Completing the square for a sextic potential in three dimensions

(a) A particle in three dimensions has H = −∇² + V with V = r⁶ + r⁴/2 + 2r² (ħ²/2m = 1). E₀ is its lowest energy with angular momentum ℓ = 1. Bound E₀ from below by factorizing H, and from above by a trial state.
(b) As in (a), with ℓ = 2.
(c) As in (a), with ℓ = 3.

Bounds are rounded outwards (lower ones down, upper ones up). Gaps, and the percentages by which bounds miss, come from the rounded numbers as printed.

(a) Writing ψ = rYf(r), with Y a spherical harmonic, makes f a radial function in 5 dimensions, with ∇²f = f″ + 4f′/r and weight r⁴.

For real W(r), integrating ‖f′ + Wf‖² by parts gives H = A†A + U, with A = d/dr + W and U = V + div W − W², where div W = W′ + 4W/r (it is enough to treat f that vanish near r = 0). As A†A ≥ 0, E₀ ≥ inf U, and a number lies under U if the difference can be written with no negative term.

With W = ar, U = r⁶ + r⁴/2 + (2 − a²)r² + 5a, and inf U is largest near a = 2.47. For W = 5r/2,
  div W = 25/2 and W² = 25r²/4
  U = r⁶ + r⁴/2 − 17r²/4 + 25/2
  U − 146/15 = r⁶ + r⁴/2 − 17r²/4 + 83/30 = r²(r² − 1)² + (5/2)(r² − 21/20)² + 1/96 ≥ 0
so E₀ ≥ 146/15 > 9.733.

Upper bound. The mean energy of any trial state is at least E₀. The state f = e^(−ar²/2) has ⟨rⁿ⁺²⟩/⟨rⁿ⟩ = (n + 5)/(2a), and kinetic energy 5a/2. So ⟨H⟩ = 5a/2 + 315/(8a³) + 35/(8a²) + 5/a, which has a minimum near a = 2.94, and a = 3 gives E₀ ≤ 15/2 + 35/24 + 35/72 + 5/3 = 100/9 < 11.112.

A more flexible state does better. Take f = (1 + 4r²/3)φ with φ = e^(−2r²), so that f′/φ = −16r³/3 − 4r/3. Averaging over the normalized φ², ⟨rⁿ⁺²⟩/⟨rⁿ⟩ = (n + 5)/8, so ⟨r²⟩ = 5/8, ⟨r⁴⟩ = 35/64, ⟨r⁶⟩ = 315/512, ⟨r⁸⟩ = 3465/4096 and ⟨r¹⁰⟩ = 45045/32768. Then
  norm = ⟨16r⁴/9 + 8r²/3 + 1⟩ = 35/36 + 5/3 + 1 = 131/36
  kinetic = ⟨256r⁶/9 + 128r⁴/9 + 16r²/9⟩ = 35/2 + 70/9 + 10/9 = 475/18
  potential = ⟨16r¹⁰/9 + 32r⁸/9 + 53r⁶/9 + 35r⁴/6 + 2r²⟩ = 5005/2048 + 385/128 + 1855/512 + 1225/384 + 5/4 = 83035/6144
and E₀ ≤ (475/18 + 83035/6144)/(131/36) < 10.966.

So 9.733 ≤ E₀ ≤ 10.966, a gap of 11% of the height above the bottom of the well. Numerically (uncertified) E₀ ≈ 10.9405. On the same scale the lower bound misses it by 11%, and the upper bounds 11.112 and 10.966 by 1.6% and 0.23%. In the numerical state, ⟨A†A⟩ makes up 18% of E₀ − 146/15 and ⟨U − 146/15⟩ the other 82%.

(b) Writing ψ = r²Yf(r), with Y a spherical harmonic, makes f a radial function in 7 dimensions, with ∇²f = f″ + 6f′/r and weight r⁶.

For real W(r), integrating ‖f′ + Wf‖² by parts gives H = A†A + U, with A = d/dr + W and U = V + div W − W², where div W = W′ + 6W/r (it is enough to treat f that vanish near r = 0).

With W = ar, U = r⁶ + r⁴/2 + (2 − a²)r² + 7a, and inf U is largest near a = 2.81. For W = 3r,
  div W = 21 and W² = 9r²
  U = r⁶ + r⁴/2 − 7r² + 21
  U − 119/8 = r⁶ + r⁴/2 − 7r² + 49/8 = r²(r² − 3/2)² + (7/2)(r² − 37/28)² + 3/224 ≥ 0
so E₀ ≥ 119/8 > 14.87.

Upper bound. The state f = e^(−ar²/2) has ⟨rⁿ⁺²⟩/⟨rⁿ⟩ = (n + 7)/(2a), and kinetic energy 7a/2. So ⟨H⟩ = 7a/2 + 693/(8a³) + 63/(8a²) + 7/a, which has a minimum near a = 3.24, and a = 13/4 gives E₀ ≤ 91/8 + 5544/2197 + 126/169 + 28/13 < 16.80.

So 14.87 ≤ E₀ ≤ 16.80, a gap of 12% of the height above the bottom of the well. Numerically (uncertified) E₀ ≈ 16.570. On the same scale the lower bound misses it by 10%, and the upper by 1.4%. In the numerical state, ⟨A†A⟩ makes up 11% of E₀ − 119/8 and ⟨U − 119/8⟩ the other 89%.

(c) Writing ψ = r³Yf(r), with Y a spherical harmonic, makes f a radial function in 9 dimensions, with ∇²f = f″ + 8f′/r and weight r⁸.

For real W(r), integrating ‖f′ + Wf‖² by parts gives H = A†A + U, with A = d/dr + W and U = V + div W − W², where div W = W′ + 8W/r (it is enough to treat f that vanish near r = 0).

With W = ar, U = r⁶ + r⁴/2 + (2 − a²)r² + 9a, and inf U is largest near a = 3.11. For W = 3r,
  div W = 27 and W² = 9r²
  U = r⁶ + r⁴/2 − 7r² + 27
  U − 167/8 = r⁶ + r⁴/2 − 7r² + 49/8 = r²(r² − 3/2)² + (7/2)(r² − 37/28)² + 3/224 ≥ 0
so E₀ ≥ 167/8 = 20.875.

Upper bound. The state f = e^(−ar²/2) has ⟨rⁿ⁺²⟩/⟨rⁿ⟩ = (n + 9)/(2a), and kinetic energy 9a/2. So ⟨H⟩ = 9a/2 + 1287/(8a³) + 99/(8a²) + 9/a, which has a minimum near a = 3.51, and a = 7/2 gives E₀ ≤ 63/4 + 1287/343 + 99/98 + 18/7 = 31671/1372 < 23.084.

A more flexible state does better. Take f = (1 + 3r²)φ with φ = e^(−9r²/4), so that f′/φ = 3r/2 − 27r³/2. Averaging over the normalized φ², ⟨rⁿ⁺²⟩/⟨rⁿ⟩ = (n + 9)/9, so ⟨r²⟩ = 1, ⟨r⁴⟩ = 11/9, ⟨r⁶⟩ = 143/81, ⟨r⁸⟩ = 715/243 and ⟨r¹⁰⟩ = 12155/2187. Then
  norm = ⟨9r⁴ + 6r² + 1⟩ = 11 + 6 + 1 = 18
  kinetic = ⟨729r⁶/4 − 81r⁴/2 + 9r²/4⟩ = 1287/4 − 99/2 + 9/4 = 549/2
  potential = ⟨9r¹⁰ + 21r⁸/2 + 22r⁶ + 25r⁴/2 + 2r²⟩ = 12155/243 + 5005/162 + 3146/81 + 275/18 + 2 = 33299/243
and E₀ ≤ (549/2 + 33299/243)/18 = 200005/8748 < 22.863.

So 20.875 ≤ E₀ ≤ 22.863, a gap of 8.7% of the height above the bottom of the well. Numerically (uncertified) E₀ ≈ 22.7998. On the same scale the lower bound misses it by 8.4%, and the upper bounds 23.084 and 22.863 by 1.2% and 0.28%. In the numerical state, ⟨A†A⟩ makes up 22% of E₀ − 167/8 and ⟨U − 167/8⟩ the other 78%.